Quantum bond vibrations in a C₁₀H₁₀²⁺ skeleton with one seven-membered ring

In a Su–Schrieffer–Heeger model without Coulomb terms, 8 π electrons in all, each of spin ½, move on 10 carbon atoms, bonded along 1–2–3–4–5–6–7–8–9–10–4. The one-electron matrix h has −t on each of the 10 bonds, and each t is the coordinate of its own untruncated oscillator, with the potential (t − 1)²/κ and the quantum ω. In units of an unstrained bond's hopping, κ = 0.5 and ω = 0.2. Enclose the ground energy E, counted from the free oscillators' zero-point energy.

Bounds are rounded outwards (lower ones down, upper ones up), and both terms of a bond's energy are rounded so as to lower it. The tables' gaps come from the printed numbers.

At t = 1, det(x + h) = (x² − x − 1)(x³ + x² − 2x − 1)(x⁵ − 6x³ + 7x − 1). The occupied Hückel levels are −2.138, −1.618, −1.247, −1.142, which give −12.290. A Lewis structure that doubles 1–2, 3–4, 5–6, 7–8, at t = 1.5, gives E ≤ −4·2.5 = −10.

At any geometry the electrons' energy is at least −tr|X| − 2μ, with X = h − μ, and tr|X| ≤ tr(A + XA⁻¹X)/2 for every matrix A > 0. That is quadratic in the t's, so H lies above a set of softened harmonic oscillators. For μ = 0 and a diagonal A, each atom adds −A/2. A bond gains −ct², with c the mean of 1/A on its two atoms, and its ground energy is −c/(1 − κc) + (ω/2)(√(1 − κc) − 1).
A = 1.9, as in McClelland's bound, gives E ≥ −10·0.95 − 10(0.7143 + 0.0142) = −16.785. Better, take A = 1.4 on the one atom with one bond, 1.9 on the eight atoms with two bonds and 2.3 on the one atom with three bonds:
one bond of type 1–2: c = 165/266, 1 − κc = 367/532, energy −0.8992 − 0.017
six bonds of type 2–2: c = 10/19, 1 − κc = 14/19, energy −0.7143 − 0.0142
three bonds of type 2–3: c = 210/437, 1 − κc = 332/437, energy −0.6326 − 0.0129
So E ≥ −(1·1.4 + 8·1.9 + 1·2.3)/2 − 1·0.9162 − 6·0.7285 − 3·0.6455 = −16.6737.

From above, relaxing the bonds to t = 1 + κp, with p the bond order, moves the levels to −2.77, −2.12, −1.65, −1.52, at an elastic cost of 1.916. From the unrounded levels, that determinant gives E ≤ −14.203, and mixing in states with one phonon and one electron–hole pair gives E ≤ −14.256 (30 ms). The unrounded levels' HOMO–LUMO gap goes from 0.997 to 1.346. The tables give upper minus lower bound relative to the upper bound's gain over Hückel, here 1.966. The choice A = |X|, with μ at the Fermi level, makes the inequality exact at one geometry. At the relaxed one its diagonal is 1.38, 1.86, 1.70, 2.11, 1.77, 1.82, 1.81, 1.81, 1.82, 1.77. The first two rows are worked above, and each later bound is a separate certificate with a full matrix A.
A | E ≥ | gap
a number | −16.785 | 129%
by number of bonds | −16.6737 | 123%
|X| with every t ≈ 1.31 | −14.434 | 9.1%
|X| at the relaxed geometry | −14.419 | 8.3%
optimized (50 ms) | −14.413 | 8.0%

At the relaxed geometry the comparison potential touches the true one and is convex, so for classical nuclei that geometry is the global minimum (to 10⁻⁶ in energy). The optimized A leaves frequencies of 0.71, 0.75, 0.76, 0.77, 0.80, 0.80, 0.82, 0.83, 0.84, 0.86 times ω. Against the determinant it loses 0.210, 1.8% of that in the potential's minimum and 98.2% in zero-point energy, while the phonon admixture gains 0.053. Uncertified:
bonds | Hückel p | relaxed t | mean t in the lower bound
1–2 | 0.73 | 1.37 | 1.37
2–3 | 0.63 | 1.31 | 1.31
3–4 | 0.45 | 1.22 | 1.22
4–5, 4–10 | 0.58 | 1.29 | 1.28
5–6, 9–10 | 0.63 | 1.32 | 1.31
6–7, 8–9 | 0.65 | 1.33 | 1.32
7–8 | 0.61 | 1.30 | 1.30

one change | range of relaxed t | E ≥, relaxed A | E ≥, optimized A | E ≤ | gap
ω = 0.03 | as above | −14.237 | −14.236 | −14.212 | 1.2%
ω = 0.3 | as above | −14.526 | −14.515 | −14.279 | 12%
ω = 0.5 | as above | −14.741 | −14.714 | −14.319 | 19%
ω = 1 | as above | −15.278 | −15.187 | −14.397 | 37%
κ = 0.1 | 1.04 to 1.07 | −12.721 | −12.721 | −12.685 | 9.1%
κ = 0.2 | 1.09 to 1.15 | −13.149 | −13.148 | −13.079 | 8.7%
κ = 0.3 | 1.13 to 1.22 | −13.575 | −13.572 | −13.472 | 8.5%
κ = 1.2 | 1.49 to 1.91 | −17.336 | −17.315 | −16.985 | 7.0%
κ = 1.5 | 1.59 to 2.14 | −18.589 | −18.550 | −18.151 | 6.8%